Nucleation of superconductivity at a surface in a uniform magnetic field

The linearized Ginzburg–Landau operator H = −∂²/∂x² + (−i∂/∂y − A(x))² + V(x) acts in the continuum half-plane, with ∂ψ/∂x = ½ψ at x = 0. The field B = A′ is 1 for 0 < x < 1 and 1 for x > 1, and A(0) = 0. V is −0.5 for 0 < x < 1, and otherwise 0. Enclose E, the bottom of the spectrum.

Bounds are rounded outwards (lower ones down, upper ones up), and the least values of G and the parabolas' minima are rounded down. Gaps come from the printed numbers.

Here A = x and x in turn. For ψ = e^(iky)f(x), the potential for f is (A − k)² + V, with lowest level E(k).

From above, take f = 6 + x − x² on 0 < x < 3, and 0 elsewhere.
x | ∫f² | ∫f′² | ∫Af² | ∫A²f²
0 to 1 | 1141/30 | 1/3 | 1141/60 | 1324/105
1 to 3 | 496/15 | 62/3 | 788/15 | 9368/105
The best k is ⟨A⟩ ≈ 1.00633, with energy 0.2954 + 1.4322 − 1.0127 − 0.0143 (the last from V and the boundary), so E ≤ 0.701.

At k = 0.9, for any continuous F, expanding ∫(f′ + Ff)² ≥ 0 bounds E(k) by the least of G = F′ − F² + (A − 0.9)² + V.
x | F | G | least
0 to 0.25 | −0.5 + 0.68x | 0.74 − 1.12x + 0.5376x² | 0.493
0.25 to 0.5 | −0.54 + 0.84x | 0.8584 − 0.8928x + 0.2944x² | 0.485
0.5 to 0.75 | −0.62 + x | 0.9256 − 0.56x | 0.505
0.75 to 1 | −0.74 + 1.16x | 0.9224 − 0.0832x − 0.3456x² | 0.493
1 to 1.25 | −0.3 + 0.72x | 1.44 − 1.368x + 0.4816x² | 0.482
1.25 to 1.5 | −0.35 + 0.76x | 1.4475 − 1.268x + 0.4224x² | 0.495
1.5 to 1.75 | −0.35 + 0.76x | 1.4475 − 1.268x + 0.4224x² | 0.495
1.75 to 2 | −0.28 + 0.72x | 1.4516 − 1.3968x + 0.4816x² | 0.482
above 2 | −0.64 + 0.9x | 1.3004 − 0.648x + 0.19x² | 0.764
The boundary term has the right sign, as F(0) = −0.5 ≥ −0.5, so E(0.9) ≥ 0.482, against an uncertified estimate of 0.568.

Outside −2.5 ≤ k ≤ 3.5, |A − k| ≥ 2.5 for 0 ≤ x ≤ 1. Any zero of A − k then has 2.5 magnetic lengths of uniform field on each side. Cut out with Neumann ends, that oscillator starts above 0.98|B|, and the potential is higher everywhere else, so E(k) ≥ 0.98. In between, E(k) − k² is a minimum of functions linear in k, so it's concave and lies above its chords. Fine step potentials bound E(k) at each node:
k | E(k) ≥ | parabola below E back to the last node (rounded) | its minimum
−2.5 | 9.775 | – | –
0.3 | 0.767 | k² − 1.0171k + 0.9821 | 0.767 at 0.3
0.8 | 0.568 | k² − 1.4980k + 1.1264 | 0.565 at 0.75
0.88 | 0.567 | k² − 1.6925k + 1.2820 | 0.565 at 0.846
1 | 0.578 | k² − 1.7883k + 1.3663 | 0.566 at 0.89
1.4 | 0.699 | k² − 2.0975k + 1.6755 | 0.575 at 1.05
2.2 | 0.956 | k² − 3.2788k + 3.3293 | 0.641 at 1.64
2.8 | 0.995 | k² − 4.9350k + 6.9730 | 0.884 at 2.47
3.5 | 0.999 | k² − 6.2943k + 10.7790 | 0.874 at 3.15
The weakest stretch, 0.3 to 0.8, gives E ≥ 0.565.

Finite elements at k = 0.854 give E ≤ 0.56705. Adding nodes where the bound is weakest, with each E(k) bounded to five places:
nodes | weakest k | lower | gap/max abs(B) | seconds
2 | 1.23 | −4.2 | 4.8 | 0.5
4 | 1.44 | 0.38 | 0.19 | 0.8
7 | 2.83 | 0.555 | 0.012 | 1
11 | 0.86 | 0.56691 | 1.4e-4 | 2
12 | 0.84 | 0.56693 | 1.2e-4 | 2
With 12 nodes, the parabolas stay above the unrounded upper bound outside [0.8, 0.88], so any minimizing k lies there.

At k = 0.854, ⟨x⟩ ≈ 0.85, ⟨(A − k)²⟩ ≈ 0.307 and E″ ≈ 1.1, and the regions hold 0.6401 and 0.3599 of the state (uncertified). The band dips at least 0.432 below the bulk Landau level 1.